Ground-state bootstrap of coupled anharmonic modes

On the whole of ℝ², with ħ = 1, H = ½(p_x² + p_y²) + V and
  V = x⁴ − 0.5y² + 0.5y⁴ + 0.5x²y² − xy².
Bound the ground energy E₀ on both sides.

Bounds, including derived ones, are rounded outwards (lower ones down, upper ones up). Widths, growth factors and percentages come from the printed numbers, and keep two significant digits.

The ground state is invariant under y → −y. The partial derivatives of V are
  V_x = 4x³ + xy² − y²
  V_y = x²y + 2y³ − 2xy − y
Stationarity, ⟨[H, O]⟩ = 0, gives
  O = xp_x: ⟨p_x²⟩ = 4⟨x⁴⟩ + ⟨x²y²⟩ − ⟨xy²⟩
  O = yp_y: ⟨p_y²⟩ = ⟨x²y²⟩ + 2⟨y⁴⟩ − 2⟨xy²⟩ − ⟨y²⟩
  O = p_x: 4⟨x³⟩ + ⟨xy²⟩ − ⟨y²⟩ = 0
So E₀ = ⟨ε⟩, with ε = 3x⁴ + 1.5x²y² + 1.5y⁴ − 2.5xy² − y².

Every state has ⟨O†O⟩ ≥ 0, and the ground state also has ⟨O†[H, O]⟩ ≥ 0, as O cannot lower its energy. For O = ∂_x + W, with a polynomial W, these are ⟨P⟩ ≥ 0 and ⟨N⟩ ≥ 0, where
  P = xV_x + W² − W_x, N = ½V_xx − 2WV_x + 0.5|∇W|², and likewise in the other variables.

From below:
  O = ∂_x + 1.4x + 0.4x² − 0.6y²: P₁ = 4.16x⁴ + 0.52x²y² + 0.36y⁴ + 1.12x³ − 2.68xy² + 1.96x² − 0.8x − 1.4
  O = ∂_y + 0.7y: P₂ = x²y² + 2y⁴ − 2xy² − 0.51y² − 0.7
  ε − 0.5P₁ − 0.5P₂ = 0.92x⁴ + 0.74x²y² + 0.32y⁴ − 0.56x³ − 0.16xy² − 0.98x² − 0.745y² + 0.4x + 1.05
This equals 0.53 + vᵀGv, where the positive pivots of G's Gaussian elimination show that it is a sum of squares:
  v = (y², x², x, 1), G = [0.32, 0.37, −0.08, −0.3725; 0.37, 0.92, −0.28, −0.6; −0.08, −0.28, 0.22, 0.2; −0.3725, −0.6, 0.2, 0.52], pivots ≈ 0.32, 0.49, 0.13, 0.014
Hence E₀ ≥ 0.53.

From above:
  O = ∂_x + 2.8x: N₃ = −22.4x⁴ − 5.6x²y² + 5.6xy² + 6x² + 0.5y² + 3.92
  O = ∂_y + 2.4y: N₄ = −4.8x²y² − 9.6y⁴ + 9.6xy² + 0.5x² + 7.8y² − x + 2.38
  −ε − 0.17N₃ − 0.17N₄ − 0.04V_x = 0.808x⁴ + 0.268x²y² + 0.132y⁴ − 0.16x³ − 0.124xy² − 1.105x² − 0.371y² + 0.17x − 1.071
This equals −1.58 + vᵀGv:
  v = (y², x², x, 1), G = [0.132, 0.134, −0.062, −0.1855; 0.134, 0.808, −0.08, −0.58; −0.062, −0.08, 0.055, 0.085; −0.1855, −0.58, 0.085, 0.509], pivots ≈ 0.13, 0.67, 0.025, 0.014
Hence E₀ ≤ 1.58.

Give weight 1 to x and y and weight 2 to each momentum. Both conditions, for all O up to a total weight, and stationarity, for products of two such O, form a semidefinite program in the moments. Its least and greatest ⟨H⟩ bound E₀, and its duals are checked exactly. The width between the bounds is relative to the zero-point energy, E₀ − min V ≈ 1.34.

constraints | free moments | lower | upper | width | seconds
⟨V⟩ with position moments only | 8 | −0.3209 | none | — | 0.01
weight 2, without ⟨O†[H, O]⟩ ≥ 0 | 7 | 0.62 | none | — | 0.02
weight 2 (8 operators) | 10 | 0.62 | 1.54 | 0.69 | 0.03
weight 3 (16 operators) | 20 | 1.0071 | 1.097 | 0.067 | 0.07
weight 4 (30 operators) | 30 | 1.014829 | 1.0170 | 0.0016 | 0.2
weight 5 (50 operators) | 48 | 1.01488836 | 1.0148942 | 4.4×10⁻⁶ | 0.6
weight 6 (80 operators) | 65 | 1.01488857 | 1.01488863 | 4.5×10⁻⁸ | 2

Trial states give E₀ ≤ 1.030 (Hartree product) and E₀ ≤ 1.01488858 (44 oscillator states a variable). The bootstrap's upper bound passes the first at weight 4.

With constraints left out at weight 4, each bound's distance from the opposite end of the best interval, [1.01488857, 1.01488858], grows by the factor in brackets:

restriction | lower | upper
momenta appear in no product | 0.997 (×300) | 1.50 (×230)
no product of two momenta | 1.01436 (×8.9) | 1.0174 (×1.2)
⟨O†[H, O]⟩ ≥ 0 only to weight 3, stationarity kept | 1.0077 (×120) | 1.096 (×38)
no O of weight 4 acts on x | 1.0119 (×50) | 1.057 (×20)
no O of weight 4 acts on y | 1.0108 (×69) | 1.073 (×28)

The same constraints bound other means. The further columns are uncertified.

mean of | certified at weight 4 | a loose optimum at weight 2, without ⟨O†[H, O]⟩ ≥ 0 | Hartree product state
x | [0.1263, 0.1278] | 0.15 | 0.13
x² | [0.28884, 0.28974] | 0.35 | 0.29
y² | [0.4579, 0.4617] | 0.72 | 0.45
x²y² | [0.1360, 0.1376] | 0.25 | 0.13
x⁴ | [0.22474, 0.22535] | 0.15 | 0.22
p_x² | [0.9470, 0.9483] | 0.76 | 0.95

The covariance of x² and y² is in [0.0022, 0.0054], so they are correlated. O = y + 0.14xy − 0.03x²y − 0.08y³ has zero mean, ⟨O[H, O]⟩ ≤ 0.4194 and ⟨O²⟩ ≥ 0.3937, so E₁ − E₀ ≤ 1.066 (diagonalization gives 1.054). A Gaussian with variances 0.26 and 0.41, centred at (0.11, 0), gives E₀ ≤ 1.0654, above the best upper bound by 3.8% of the zero-point energy.